H₂⁺ at a bond length of 10 in a spheroidal cavity, lowest πu state: bounding the mean inverse distance from a nucleus from both sides by a moment bootstrap

An electron moves around two fixed nuclei on the z axis: A, of charge 1, at z = −5, and B, of charge 1, at z = 5. Its distances are a from A and b from B. A hard wall confines it to a + b ≤ 15. E is the lowest level with angular momentum 1 about the z axis. In atomic units, without the constant Coulomb energy between A and B,
  H = −∇²/2 + V, with V = −1/a − 1/b.
Take it as known from a trial state that E ≤ −0.094713. The trial state's other means are not bounds, however. The task is to bound the mean inverse distance from a nucleus in the exact state, without a basis set.

The configurations are |a − b| ≤ 10 ≤ a + b ≤ 15. Let c = (a² + b² − 100)/(2ab), the cosine of the angle between the directions to A and B. The lowest state is unique and has no nodes beyond those that its symmetry forces, so it is χ times a function of a and b that is symmetric in a and b, where χ = x + iy. As ∇²χ = 0, ∇²(χf) = χΔf, where Δf = ∇²f + 2∇χ·∇f/χ. Then
  |∇a|² = 1, |∇b|² = 1, ∇a·∇b = c, Δa = 4/a, Δb = 4/b.
The quantity to bound is the mean of O = 1/(2a) + 1/(2b). In the trial state, which comes from a large variational calculation, this mean is about 0.21 (computed).

Let ψ be the lowest state, ⟨X⟩ the mean of X with weight |ψ|², and g = ∇ ln(ψ/χ). For any function f, ⟨f(H − E)⟩ = 0, which after integrating by parts reads
  ⟨f|g|²/2 + f(V − E) − Δf/4⟩ = 0.
For any vector field Y, integrating by parts gives
  ⟨Y·g + div Y/2⟩ = 0,
where div includes the weight |χ|², so that div(h∇v) = ∇h·∇v + hΔv. Here Y and ∇f must stay bounded near the charges, have no jumps, and grow at most like a power, so that no boundary term is left. The bootstrap keeps a few of these identities, forgets that they come from a wave function, and allows any probability distribution of the configuration and of g that satisfies them. The bound is the most extreme mean of any allowed distribution. An identity that this distribution already satisfies can't improve it alone. One that it violates may not either, if other distributions tie with it. To prove a bound, add the identities with multipliers, so that f and Y become sums. Completing the square in g gives
  ⟨f(V − E) − Δf/4 + div Y/2 − |Y|²/(2f)⟩ ≤ 0, provided that f ≥ 0.
As f ≥ 0, this stays true with E raised to −0.094713. Call the function in these brackets U. Then if O + U ≥ C everywhere, ⟨O⟩ ≥ C, and if O − U ≤ C everywhere, ⟨O⟩ ≤ C. “Proved” means that this was verified rigorously for all configurations by Bernstein subdivision. Proved bounds are rounded outwards. Limits are for ε → 0⁺, and a vanishing probability can still add to a mean that is large there. The distributions are rounded, so they meet even the kept identities only to within about 3% of their terms.

Each round scans a list of 16 simple identities for single additions, taking each f with its matching Y. It also looks for groups, by adding all the identities up to some degree and, if they gain, dropping the least useful in turn. It sets aside additions that gain too little, are numerically doubtful, or would bring more than 6 new identities or 14 in all. Of the rest it keeps the one with the largest estimate of ln(old gap/new gap)/(n + 1), even if another has a better bound. Here n is the number of identities added, and the gap is to the trial state's mean of O. Any other additions shown are picked afterwards, and only if their bounds are worse and don't nearly tie. The tests on the distributions also come afterwards, and play no part in the choice.

First the lower bound. Start with (1) and (2):
  (1) f = 1: ⟨|g|²⟩/2 − ⟨1/a⟩ − ⟨1/b⟩ − E = 0.
  (2) Y = ∇a + ∇b: ⟨∇a·g⟩ + ⟨∇b·g⟩ + 2⟨1/a⟩ + 2⟨1/b⟩ = 0.
These alone give nothing beyond the range of O itself (computed).

Round 1. Some of the candidate identities:
  (3) Y = a∇a + b∇b: ⟨a∇a·g⟩ + ⟨b∇b·g⟩ + 5 = 0.
  (4) Y = a²b∇a + ab²∇b: ⟨a²b∇a·g⟩ + ⟨ab²∇b·g⟩ + 6⟨ab⟩ + ⟨a²c⟩/2 + ⟨b²c⟩/2 = 0.
Adding identities to those kept so far would give (computed):
  (3): ⟨O⟩ ≥ 0.138
  (4): ⟨O⟩ ≥ 0.149
Keep (4). With f = 0.06 and Y = (0.0002a²b − 0.06)∇a + (0.0002ab² − 0.06)∇b, ⟨O⟩ ≥ 0.148 is proved.
One more round was tried, but did not end in a better proved bound.

Now the upper bound. Start with (1) and (2).
With f = 0.5 and Y = 0.5∇a + 0.5∇b, ⟨O⟩ ≤ 0.96 is proved.

Round 1. Some of the candidate identities:
  (5) f = ab: ⟨ab|g|²⟩/2 − ⟨a/b⟩ − ⟨b/a⟩ − ⟨a⟩ − ⟨b⟩ − ⟨c⟩/2 − E⟨ab⟩ = 0.
  (6) Y = ab∇a + ab∇b: ⟨ab∇a·g⟩ + ⟨ab∇b·g⟩ + ⟨a(5 + c)⟩/2 + ⟨b(5 + c)⟩/2 = 0.
  (7) Y = a∇b + b∇a: ⟨b∇a·g⟩ + ⟨a∇b·g⟩ + 2⟨a/b⟩ + 2⟨b/a⟩ + ⟨c⟩ = 0.
Adding identities to those kept so far would give (computed):
  (3): ⟨O⟩ ≤ 0.35
  (5) and (6): ⟨O⟩ ≤ 0.82
  (7): ⟨O⟩ ≤ 0.41
Keep (3). With f = 0.4 and Y = (0.53 − 0.05a)∇a + (0.53 − 0.05b)∇b, ⟨O⟩ ≤ 0.355 is proved.
The allowed distribution with the largest ⟨O⟩ is about this one (computed), which no wave function has:
  probability 1 at a = 10.3, b = 1.7 (on the side of B), with g = −0.038∇a − 1.11∇b

Round 2. Some of the candidate identities, tested on this distribution with E = −0.094713:
  (8) f = a + b: ⟨(a + b)|g|²⟩/2 − ⟨1/a⟩ − ⟨1/b⟩ − 2 − ⟨a/b⟩ − ⟨b/a⟩ − E⟨a + b⟩ = 0.
    Here the left side is 7.53 − 0.10 − 0.59 − 2.00 − 6.06 − 0.17 + 1.14 ≈ −0.25.
  (9) Y = a³∇a + b³∇b: ⟨a³∇a·g⟩ + ⟨b³∇b·g⟩ + 7⟨a²⟩/2 + 7⟨b²⟩/2 = 0.
    Here the left side is −353 − 6 + 371 + 10 ≈ 22.
  (7) as above.
    Here the left side is −0.5 − 11.5 + 12.1 + 0.3 + 0.3 ≈ 0.7.
  (10) f = a² + b²: ⟨(a² + b²)|g|²⟩/2 − 5 − ⟨a²/b⟩ − ⟨a⟩ − ⟨b²/a⟩ − ⟨b⟩ − E⟨a² + b²⟩ = 0.
    Here the left side is 68.4 − 5.0 − 62.4 − 10.3 − 0.3 − 1.7 + 10.3 ≈ −1.0.
  (11) Y = a²∇b + b²∇a: ⟨b²∇a·g⟩ + ⟨a²∇b·g⟩ + 2⟨a²/b⟩ + 2⟨b²/a⟩ + ⟨ac⟩ + ⟨bc⟩ = 0.
    Here the left side is −0.9 − 119 + 125 + 0.6 + 3 + 0.4 ≈ 9.
  (12) Y = a²∇a + b²∇b: ⟨a²∇a·g⟩ + ⟨b²∇b·g⟩ + 3⟨a⟩ + 3⟨b⟩ = 0.
    Here the left side is −34.2 − 3.2 + 30.9 + 5.1 ≈ −1.4.
Adding identities to those kept so far would give (computed):
  (8): ⟨O⟩ ≤ 0.310
  (9): ⟨O⟩ ≤ 0.347
  (7): ⟨O⟩ ≤ 0.323
  (10), (11) and (12): ⟨O⟩ ≤ 0.323
Keep (8). With f = 1.53 − 0.08a − 0.08b and Y = (0.6 − 0.054a)∇a + (0.6 − 0.054b)∇b, ⟨O⟩ ≤ 0.315 is proved.

Round 3. Adding identities to those kept so far would give (computed):
  (11): no gain (meaning under about 1% of what is left to gain)
  (10), (11) and (12): ⟨O⟩ ≤ 0.288
  (7): no gain
  (5), (6) and (7): ⟨O⟩ ≤ 0.285
Keep (5), (6) and (7). Leaving one of them out would give, for example (computed):
  (5) and (7) alone: ⟨O⟩ ≤ 0.307
  (6) and (7) alone: ⟨O⟩ ≤ 0.308
  (5) and (6) alone: ⟨O⟩ ≤ 0.304
With f = 0.1 + 0.07a + 0.07b − 0.02ab and Y = (0.02 + 0.01a + 0.06b − 0.009ab)∇a + (0.02 + 0.06a + 0.01b − 0.009ab)∇b, ⟨O⟩ ≤ 0.287 is proved.
One more round was tried, but did not end in a better proved bound.

Together, 0.148 ≤ ⟨O⟩ ≤ 0.287.